Boundary terms in a cluster bound for the t–J model on a branched chain with four sites per cell at n = 3/4

Spin-½ electrons move on an infinite one-dimensional lattice with sites A, B, C and D in each cell, and the operators c are projected so that no site is doubly occupied. Each cell's bonds, with the far end's cell offset in brackets, are of two types:
  α: A–B, B–C
  β: B–D, B–D(1)
Coordination numbers are 1 for A and C, 4 for B, and 2 for D.

  H = Σ_bonds [−t T_ij + J(S_i·S_j − (1/4) n_i n_j)],

with T_ij = Σ_σ (c†_iσ c_jσ + h.c.), n_i = n_i↑ + n_i↓ and S_i the spin at i. Here t = 1 and J = 0.3. There are n = 3/4 electrons per site, or 3 per cell, and e is the ground-state energy per site.

Take the cluster A0 B0 C0 D0 A1 B1 D1, with sites numbered 1 to 7 in that order. Sites are named by position, so B1 is site B of cell 1. Which equalities between the means of equivalent operators raise its lower bound on e most, once the weights of H's own terms are optimized?

Bounds are rounded outwards (lower ones down, upper ones up). Gaps and percentages come from the printed numbers.

Averaging a ground state over the lattice's symmetries keeps its energy and gives equivalent terms equal means. The equivalent sites are A ~ C. So if a cluster operator h has the same total coefficient, for each type of term, as one cell of H − μ Σ n_i, then 4e − 3μ = ⟨h⟩, which is at least the lowest level λ of h over all sectors of particle number and Sᶻ. Each bound has its own best μ, and a cluster's means refer to a mixture of the lowest states of h with the right density. The cluster has the bonds α 12 23 56, β 24 27 67. Equal weights give
  h = −(2/3)(T_12 + T_23 + T_24 + T_27 + T_56 + T_67) + 0.2(S_1·S_2 + S_2·S_3 + S_2·S_4 + S_2·S_7 + S_5·S_6 + S_6·S_7) − 0.05(n_1 n_2 + n_2 n_3 + n_2 n_4 + n_2 n_7 + n_5 n_6 + n_6 n_7) − μ[(2/3)(n_1 + n_3 + n_5) + 0.5(n_2 + n_4 + n_6 + n_7)],
and e ≥ −0.59217 at μ ≈ 1.16. The largest sector has 210 states. Some of the means that should agree are (uncertified)
  T_12 0.456, T_23 0.456, T_56 0.560;
  S_1·S_2 −0.102, S_2·S_3 −0.102, S_5·S_6 −0.281;
  n_1 n_2 0.426, n_2 n_3 0.426, n_5 n_6 0.399;
  T_24 0.611, T_27 0.427, T_67 0.636;
  S_2·S_4 −0.115, S_2·S_7 −0.035, S_6·S_7 −0.166;
  n_2 n_4 0.329, n_2 n_7 0.327, n_6 n_7 0.304;
  n_1 0.878, n_3 0.878, n_5 0.803;
  n_2 0.544, n_6 0.594;
  n_4 0.772, n_7 0.679.
The optimized weights, at μ = 0.71, round to
  h = −1.89(T_12 + T_23)/2 − 0.11 T_56 − 0.52 T_24 − 1.04 T_27 − 0.44 T_67 + 0.59(S_1·S_2 + S_2·S_3)/2 + 0.01 S_5·S_6 + 0.2 S_2·S_4 + 0.31 S_2·S_7 + 0.09 S_6·S_7 + 0.17(n_1 n_2 + n_2 n_3)/2 − 0.32 n_5 n_6 + 0.25 n_2 n_4 − 0.24 n_2 n_7 − 0.16 n_6 n_7 − 1.55(n_1 + n_3)/2 + 0.13 n_5 − 0.91 n_2 + 0.2 n_6 − 0.27 n_4 − 0.44 n_7.
With 0, 1, 2, … electrons the lowest levels are about 0.00, −2.56, −3.70, −4.20, −4.385, −4.384, −4.387, −3.60. The proved minimum gives e ≥ [−4.38703 + 0.71 × 3]/4 ≥ −0.56426. A separate certificate, not shown, has less rounded coefficients, and its own minimum over all particle numbers gives −0.56353.

Upper bounds come from trial states. Uncorrelated sites, filled at random, have energy −27/640. A Fermi sea with one fixed spin direction on each site (a net spin of 0.38 per site) gives e ≤ −0.49167. Matrix-product states of bond dimension 16, 40 and 100 give e ≤ −0.54415, −0.54535 and −0.54543. A gap is the distance from a lower bound to −0.54543, relative to the energy −27/640 + 0.54543 ≈ 0.50324 gained over the uncorrelated sites.

If operators F and G are equivalent in the lattice, a multiple of F − G may be added to h, and the best one forces ⟨F⟩ = ⟨G⟩. We write S_ij = ½ c†_i σ c_j + h.c. (σ being the Pauli matrices). For the five types of operator whose means disagree most, among simple ones on up to three orbitals, imposing just the most violated relation gives
  S_5·S_7 − S_3·S_4, with mean 0.204: e ≥ −0.56303;
  S_5·S_27 − S_1·S_67, with mean 0.184: e ≥ −0.56272;
  n_1 S_5·S_7 − n_5 S_1·S_7, with mean 0.148: e ≥ −0.56306;
  n_3 S_5·S_7 − n_5 S_3·S_7, with mean 0.148: e ≥ −0.56306;
  n_2 T_34 − n_6 T_57, with mean 0.119: e ≥ −0.56330.
Each step below makes such trials and keeps the best, reoptimizing all coefficients. An arrow is a translation, and ~ another symmetry.
step | F | G | their sites | ⟨F⟩, ⟨G⟩ before | both after | lower bound | its rise as a share of the starting gap
1 | S_5·S_27 | S_1·S_67 | A1 B0 D1 ~ A0 B1 D1 | −0.016, −0.200 | −0.069 | −0.56272 | 4.5%
2 | S_5·S_27 | S_3·S_67 | A1 B0 D1 ~ C0 B1 D1 | −0.069, −0.238 | −0.102 | −0.56212 | 3.3%
3 | n_3 T_25 | n_5 T_36 | C0 B0 A1 ~ A1 C0 B1 | 0.018, −0.055 | 0.001 | −0.56185 | 1.5%
4 | S_3·S_27 | S_5·S_67 | C0 B0 D1 ~ A1 B1 D1 | −0.152, −0.224 | −0.200 | −0.56168 | 0.9%
5 | S_1·S_7 | S_1·S_4 | A0 D1 ~ A0 D0 | −0.137, −0.308 | −0.169 | −0.56125 | 2.4%
6 | n_4 S_3·S_7 | n_7 S_3·S_4 | D0 C0 D1 ~ D1 C0 D0 | −0.096, −0.160 | −0.092 | −0.56081 | 2.4%
7 | n_1 T_25 | n_5 T_16 | A0 B0 A1 ~ A1 A0 B1 | −0.053, −0.115 | −0.064 | −0.56058 | 1.3%
8 | T_37 | T_14 | C0 D1 ~ A0 D0 | 0.059, 0.027 | 0.055 | −0.56037 | 1.2%
9 | n_6 T_17 | n_2 T_57 | B1 A0 D1 ~ B0 A1 D1 | 0.071, 0.037 | 0.057 | −0.56021 | 0.9%
10 | n_3 S_2·S_5 | n_5 S_3·S_6 | C0 B0 A1 ~ A1 C0 B1 | −0.029, −0.056 | −0.028 | −0.56013 | 0.4%
11 | n_1 S_2·S_5 | n_5 S_1·S_6 | A0 B0 A1 ~ A1 A0 B1 | −0.027, −0.058 | −0.028 | −0.56009 | 0.2%
12 | S_5·S_7 | S_3·S_7 | A1 D1 ~ C0 D1 | −0.151, −0.175 | −0.147 | −0.55996 | 0.7%
13 | T_57 | T_34 | A1 D1 ~ C0 D0 | 0.074, 0.048 | 0.065 | −0.55987 | 0.5%
14 | S_5·S_17 | S_1·S_57 | A1 A0 D1 ~ A0 A1 D1 | 0.027, 0.009 | 0.017 | −0.55978 | 0.5%
15 | S_3·S_14 | S_3·S_17 | C0 A0 D0 ~ C0 A0 D1 | 0.060, 0.048 | 0.052 | −0.55973 | 0.3%

Optimizing the weights of H's terms imposes 16 relations and gives −0.56353. Whole families add to that:
family | more relations | lower bound | share of that gap closed
+ S_k·S_ij | 47 | −0.55921 | 24%
+ n_k S_i·S_j | 47 | −0.56018 | 19%
+ n_k T_ij | 47 | −0.56102 | 14%
+ S_i·S_j | 6 | −0.56135 | 12%
+ n_i n_j | 6 | −0.56282 | 3.9%
+ n_k n_i n_j | 13 | −0.56282 | 3.9%
+ T_ij | 6 | −0.56290 | 3.5%
+ the families on up to two orbitals together | 18 | −0.55996 | 20%
The single families' largest mismatches at the optimized weights are S_5·S_27 −0.016 against S_1·S_67 −0.200; n_1 S_5·S_7 −0.034 against n_5 S_1·S_7 −0.182; n_2 T_34 0.111 against n_6 T_57 −0.008; S_5·S_7 −0.038 against S_3·S_4 −0.242; n_2 n_5 0.481 against n_3 n_6 0.476; n_2 n_5 n_7 0.287 against n_3 n_6 n_7 0.280; T_17 0.138 against T_57 0.021.

Result: −0.55921 ≤ e ≤ −0.54543, a gap of 2.7%. The lower bound comes from adding the family S_k·S_ij, by a separate certificate that is not shown. The best mean-field energy found, −0.49167, is too high by 0.05376 to 0.06754.